A Lovász matrix for seven Pauli strings on three qubits

Each site has a spin ½ with Pauli matrices X, Y, Z, and a string is a product of these. Enclose the lowest eigenvalue E₀ of
  (a) H = −Z₁ + Y₁X₂ + Z₁Z₃ + X₁Y₃ − X₁Z₂Z₃ + Y₁X₂Y₃ + Y₁Z₂Y₃
  (b) H = −3Z₁ + Y₁X₂ − Z₁Z₃ − 2X₁Y₃ − X₁Z₂Z₃ − 3Y₁X₂Y₃ + 3Y₁Z₂Y₃

Bounds are rounded outwards (lower ones down, upper ones up). Percentages come from the rounded numbers as printed.

(a) These terms anticommute:
  Z₁ with Y₁X₂, X₁Y₃, X₁Z₂Z₃, Y₁X₂Y₃, Y₁Z₂Y₃
  Y₁X₂ with Z₁Z₃, X₁Y₃, Y₁Z₂Y₃
  Z₁Z₃ with X₁Z₂Z₃
  X₁Y₃ with X₁Z₂Z₃, Y₁X₂Y₃, Y₁Z₂Y₃
  X₁Z₂Z₃ with Y₁X₂Y₃
  Y₁X₂Y₃ with Y₁Z₂Y₃
On any set of mutually anticommuting strings P, Σ⟨P⟩² ≤ 1, because the operator Σ⟨P⟩P has the mean Σ⟨P⟩² and squares to that same number. These inequalities can be added with weights. The weighted sets
  2 × {Y₁X₂, Z₁Z₃}
  2 × {Z₁Z₃, X₁Z₂Z₃}
  3 × {Z₁, X₁Y₃, X₁Z₂Z₃, Y₁X₂Y₃}
  3 × {Z₁, Y₁X₂, X₁Y₃, Y₁Z₂Y₃}
  2 × {Z₁, X₁Y₃, Y₁X₂Y₃, Y₁Z₂Y₃}
add up to 8⟨Z₁⟩² + 5⟨Y₁X₂⟩² + 4⟨Z₁Z₃⟩² + 8⟨X₁Y₃⟩² + 5⟨X₁Z₂Z₃⟩² + 5⟨Y₁X₂Y₃⟩² + 5⟨Y₁Z₂Y₃⟩² ≤ 12. By Cauchy–Schwarz, with each squared coupling divided by its coefficient in that sum,
  ⟨H⟩² ≤ 12·(1/8 + 1/5 + 1/4 + 1/8 + 1/5 + 1/5 + 1/5) = 78/5,
so E₀ ≥ −3.9497.

The strings Z₁Z₃, X₁Z₂Z₃, Y₁X₂Y₃, Y₁Z₂Y₃, Y₁X₂ form an odd cycle in which only neighbours anticommute, so such sets need not be optimal. Write H = Σ hₖPₖ, in the order of H's terms. For a real symmetric N ⪰ 0, the operator Σ NₖₗPₖPₗ is a sum of squares, and the entries of anticommuting pairs drop out of it. With Nₖₗ = −4hₖhₗ for commuting pairs, take N =
  [2, 1, 4, −2, −1, −2, −2]
  [1, 5, 2, −1, 4, −4, 2]
  [4, 2, 8, −4, −2, −4, −4]
  [−2, −1, −4, 3, 1, 2, 2]
  [−1, 4, −2, 1, 5, −2, 4]
  [−2, −4, −4, 2, −2, 4, 0]
  [−2, 2, −4, 2, 4, 0, 5]
It is positive semidefinite, since
  xᵀNx = (−x₁ − 2x₂ − 2x₃ + x₄ − x₅ + 2x₆)² + (x₁ − x₂ + 2x₃ − x₄ − 2x₅ − 2x₇)² + x₄² + x₇².
All cross terms cancel in 4H² + Σ NₖₗPₖPₗ = 4·7 + 32. So H² ≤ 15 and E₀ ≥ −√15 ≥ −3.8730.

For an upper bound, take the state (unnormalized, with Z = 1 on ↑):
  −i|↑↑↑⟩ + (1 + 6i)|↑↑↓⟩ + (−1 − 2i)|↑↓↑⟩ + 7|↑↓↓⟩ + (−4 − i)|↓↑↑⟩ + (−1 − 3i)|↓↑↓⟩ + (2 + i)|↓↓↑⟩ + 2|↓↓↓⟩ on sites 1, 2 and 3, with ⟨Z₁⟩ = 7/16, ⟨X₁Y₃⟩ = ⟨Y₁X₂Y₃⟩ = −27/64, ⟨Y₁X₂⟩ = −19/32, ⟨Z₁Z₃⟩ = −11/16, ⟨X₁Z₂Z₃⟩ = 19/32, ⟨Y₁Z₂Y₃⟩ = −29/64
This gives ⟨H⟩ = −7/16 − 19/32 − 11/16 − 27/64 − 19/32 − 27/64 − 29/64 = −231/64 ≤ −3.6093.

Hence −3.8730 ≤ E₀ ≤ −3.6093, a gap of 7.3% of the trial energy's depth below the spectrum's mean (at 0). Numerically (uncertified) E₀ ≈ −3.6428, so the lower bound has 87% of the slack.

(b) The weighted sets
  1 × {Y₁X₂, Z₁Z₃}
  1 × {Z₁Z₃, X₁Z₂Z₃}
  2 × {Z₁, X₁Y₃, X₁Z₂Z₃, Y₁X₂Y₃}
  2 × {Z₁, Y₁X₂, X₁Y₃, Y₁Z₂Y₃}
  7 × {Z₁, X₁Y₃, Y₁X₂Y₃, Y₁Z₂Y₃}
add up to 11⟨Z₁⟩² + 3⟨Y₁X₂⟩² + 2⟨Z₁Z₃⟩² + 11⟨X₁Y₃⟩² + 3⟨X₁Z₂Z₃⟩² + 9⟨Y₁X₂Y₃⟩² + 9⟨Y₁Z₂Y₃⟩² ≤ 13. By Cauchy–Schwarz,
  ⟨H⟩² ≤ 13·(9/11 + 1/3 + 1/2 + 4/11 + 1/3 + 9/9 + 9/9) = 3731/66,
so E₀ ≥ −7.5187.

With Nₖₗ = −4hₖhₗ for commuting pairs, take N =
  [9, 6, −12, 5, −5, 8, −8]
  [6, 12, −8, 4, 4, 12, 1]
  [−12, −8, 18, −8, 8, −12, 12]
  [5, 4, −8, 4, −3, 6, −5]
  [−5, 4, 8, −3, 12, 1, 12]
  [8, 12, −12, 6, 1, 14, −3]
  [−8, 1, 12, −5, 12, −3, 14]
It is positive semidefinite, since
  xᵀNx = (1/4)(5x₁ + 4x₂ − 8x₃ + 4x₄ − 3x₅ + 6x₆ − 5x₇)² + 2(−x₁ + x₃ + x₅ + x₇)² + (1/12)(3x₁ + 4x₂ + 3x₅ + 2x₆ + x₇)² + (1/7)(6x₂ + 7x₅ + 5x₆ + 6x₇)² + (1/231)(11x₂ + x₆ + 11x₇)² + (x₂ + x₆)² + (1/11)x₆².
All cross terms cancel in 4H² + Σ NₖₗPₖPₗ = 4·34 + 83. So H² ≤ 219/4 and E₀ ≥ −√219/2 ≥ −7.3994.

For an upper bound, take the state:
  7|↑↑↑⟩ + (−1 − 2i)|↑↑↓⟩ + (1 + 5i)|↑↓↑⟩ − i|↑↓↓⟩ + |↓↑↑⟩ + 2|↓↑↓⟩ + (−1 − 2i)|↓↓↑⟩ + (−4 − i)|↓↓↓⟩ on sites 1, 2 and 3, with ⟨Z₁⟩ = 1/2, ⟨X₁Y₃⟩ = 1/3, ⟨Y₁X₂⟩ = −4/9, ⟨Z₁Z₃⟩ = 7/9, ⟨X₁Z₂Z₃⟩ = 7/18, ⟨Y₁X₂Y₃⟩ = 31/54, ⟨Y₁Z₂Y₃⟩ = −13/27
This gives ⟨H⟩ = −3·(1/2) − 4/9 − 7/9 − 2·(1/3) − 7/18 − 3·(31/54) + 3·(−13/27) = −125/18 ≤ −6.9444.

Hence −7.3994 ≤ E₀ ≤ −6.9444, a gap of 6.6% of the trial energy's depth below the spectrum's mean (at 0). Numerically E₀ ≈ −7.0091, so the lower bound has 86% of the slack.